Two qubits with Heisenberg exchange, and two modes with longitudinal and rotating-wave coupling

With Pauli matrices X, Y, Z and untruncated oscillators a and b, in units of a's quantum,
H = 0.5(Z₁ + Z₂) + 0.5(X₁X₂ + Y₁Y₂ + Z₁Z₂) + a†a + 0.5b†b + 0.5Z₂(a + a†) + [(0.3X₁ − 0.3iY₁)b† + h.c.].
Bound the ground energy E from below, by sums of squares and by constraints on the ground state's moments.

Bounds are rounded outwards (lower ones down, upper ones up). Gaps and percentages come from the printed numbers, unless stated otherwise.

H is real and commutes with Z₁Z₂(−1)^(b†b). A Ritz state with up to 8 quanta gives E ≤ −1.71744598, which is S ≈ 0.217 below the uncoupled level at −1.500. Dropping the squares A†A with A = 0.5Z₂ + a and 0.5A†A with A = 0.6X₁ − 0.6iY₁ + b leaves −0.61 + 0.14Z₁ + 0.5Z₂ + 0.5(X₁X₂ + Y₁Y₂ + Z₁Z₂), so E ≥ −2.1729, a gap of 2.1 S.

Any other squares A†A may be dropped too, if what remains acts on the qubits alone. Letting A combine a, a†, b, b† and qubit operators of the same symmetry gives −1.7620, closing 90% of that gap. Further terms in A, the best pair first, with the runners-up in brackets:
Z₁b and Z₁b†: −1.7293, 97% closed (in their place, the pair with Z₁Z₂b would reach about −1.7380 and that with X₁X₂b −1.7483).
X₁X₂a and X₁X₂a†: −1.7236, 99% closed (in their place, the pair with Y₁Y₂a would reach about −1.7236 and that with Z₁Z₂a −1.7245).
X₁Z₂a and X₁Z₂a†: −1.7206, 99% closed (in their place, the pair with iY₁Z₂a would reach about −1.7206 and that with X₁a −1.7206).
iY₂a and iY₂a†: −1.7191, 99.6% closed (in their place, the pair with Z₁X₂a would reach about −1.7191 and that with Y₁Y₂a −1.7191).

Pruned and rounded, such a certificate is H = R + Σ Qᵢⱼvᵢ†vⱼ, with Q positive semidefinite and given by its lower triangle:
v = (Z₁, Z₂, X₁X₂, iX₁Y₂, iY₁X₂, a, a†),
Q = [0.082; −0.08, 0.331; 0.029, −0.029, 0.012; −0.098, 0.181, −0.035, 0.148; 0.077, −0.143, 0.028, −0.116, 0.092; 0.063, 0.413, 0.023, 0.084, −0.066, 0.948; −0.063, 0.087, −0.023, 0.084, −0.066, 0, 0.052].
v = (X₁, iY₁, iY₁Z₂, b, b†, Z₁b, Z₁b†),
Q = [0.337; −0.063, 0.023; −0.273, 0.041, 0.232; 0.15, −0.052, −0.098, 0.208; 0.115, −0.017, −0.098, 0.041, 0.042; −0.15, 0.052, 0.098, −0.041, −0.041, 0.208; 0.115, −0.017, −0.098, 0.041, 0.041, −0.041, 0.042].
Expanding reproduces H's terms with oscillators, for example:
Z₂a: 0.413 + 0.087 = 0.5
X₁b: 0.15 + 0.115 + 0.052 − 0.017 = 0.3
iY₁b: 0.15 + 0.115 + 0.052 − 0.017 = 0.3
a†a: 0.948 + 0.052 = 1
b†b: 0.208 + 0.042 + 0.208 + 0.042 = 0.5
Z₁a: 0.063 − 0.063 = 0
X₁X₂a: 0.023 − 0.023 = 0
iX₁Y₂a: −0.084 + 0.084 = 0
iY₁X₂a: 0.066 − 0.066 = 0
X₁Z₂b: 0.098 − 0.098 = 0
What remains is R = −1.393 + 0.348(Z₁ + Z₂) − 0.016X₁X₂ + 0.018Y₁Y₂ + 0.346Z₁Z₂, whose lowest eigenvalue gives E ≥ −1.744. This short version closes 94% of the first gap.

Allowing every A that is linear in the oscillators is the same as minimizing ⟨H⟩ over moments of degree 2 with all ⟨A†A⟩ ≥ 0, and gives −1.71765. An eigenstate also has ⟨[H, O]⟩ = 0, which that optimum violates. Of the most violated cases, these four gain most, with shares from unrounded bounds:
[H, Z₂a] = −0.5 − Z₂a − i(X₁Y₂a − Y₁X₂a) has the mean 0.0018. Imposed alone, it closes under 1% of what is left.
[H, Z₁a] = −0.5Z₁Z₂ − Z₁a + i(X₁Y₂a − Y₁X₂a) − 0.6(X₁ab − X₁b†a) − 0.6i(Y₁ab + Y₁b†a) has the mean −0.0018. Imposed alone, it closes under 1% of what is left.
[H, iY₁X₂a] = −0.5Y₁Y₂ − Z₁a + Z₂a + X₁X₂a − Y₁Y₂a − iY₁X₂a − Y₁Y₂a² − Y₁Y₂a†a − 0.6(Z₁X₂ab + Z₁X₂b†a) has the mean 0.0019. Imposed alone, it closes under 1% of what is left.
[H, iX₁Y₂a] = 0.5X₁X₂ + Z₁a − Z₂a + X₁X₂a − Y₁Y₂a − iX₁Y₂a + X₁X₂a² + X₁X₂a†a + 0.6i(Z₁Y₂ab − Z₁Y₂b†a) has the mean −0.0019. Imposed alone, it closes under 1% of what is left.
A ground state has ⟨O†[H, O]⟩ ≥ 0 as well, since O cannot lower its energy. The cases that limit the fourth moments are
O = a²: ⟨Z₂a†²a + 2a†²a²⟩ ≤ 0.
O = ab: ⟨0.3X₁a†b†a − 0.3iY₁a†b†a + 0.5Z₂a†b†b + 1.5a†b†ab⟩ ≤ 0.
O = b²: ⟨0.6X₁b†²b − 0.6iY₁b†²b + b†²b²⟩ ≤ 0.

In the table O runs over the products whose commutator fits the degree, and ⟨Oᵢ†[H, Oⱼ]⟩ is a positive matrix. A row keeps the bound from a subset of its constraints if that came out higher.
constraints | moments | lower bound | gap/S | time
degree 2: squares | 65 | −1.71765 | 9.4e-4 | 20 ms
and [H, O] | 65 | −1.71757 | 5.7e-4 | 20 ms
and O†[H, O] | 65 | −1.71757 | 5.7e-4 | 60 ms
degree 4: squares alone | 291 | −1.71765 | 9.4e-4 | 0.2 s
and O†[H, O] for O = a², ab, b² | 291 | −1.71744654 | 2.6e-6 | 0.2 s
and [H, O] | 291 | −1.71744614 | 7.4e-7 | 0.4 s
and O†[H, O] | 291 | −1.71744614* | 7.4e-7 | 0.8 s
*Proved, but the solver was too inaccurate to tell whether these constraints give more.
Squares of degree 4 alone gain nothing, as their quartic terms cannot cancel. The solver's residuals are bounded with the ground state's ‖aᵏψ‖ ≤ 0.5ᵏ and ‖bᵏψ‖ ≤ 1.2ᵏ, which follow from taking those powers for O. Maximizing ⟨H⟩ under the last row's constraints gives E ≤ −1.7174458 with no trial state.

With ⟨H⟩ held below the Ritz bound, the sixth row encloses these moments of the equal mixture of ground states:
moment | first row's optimum (uncertified) | proved
⟨Z₁⟩ | 0.069 | [0.0688, 0.0689]
⟨Z₂⟩ | −0.241 | [−0.2409, −0.2408]
⟨X₁X₂⟩ | −0.844 | [−0.8447, −0.8446]
⟨Y₁Y₂⟩ | −0.844 | [−0.8447, −0.8446]
⟨Z₁Z₂⟩ | −0.828 | [−0.8280, −0.8279]
⟨Z₂a⟩ | −0.216 | [−0.2152, −0.2151]
⟨X₁b⟩ | −0.213 | [−0.2134, −0.2133]
⟨iY₁b⟩ | −0.213 | [−0.2134, −0.2133]
⟨a²⟩ | 0.108 | [0.1075, 0.1076]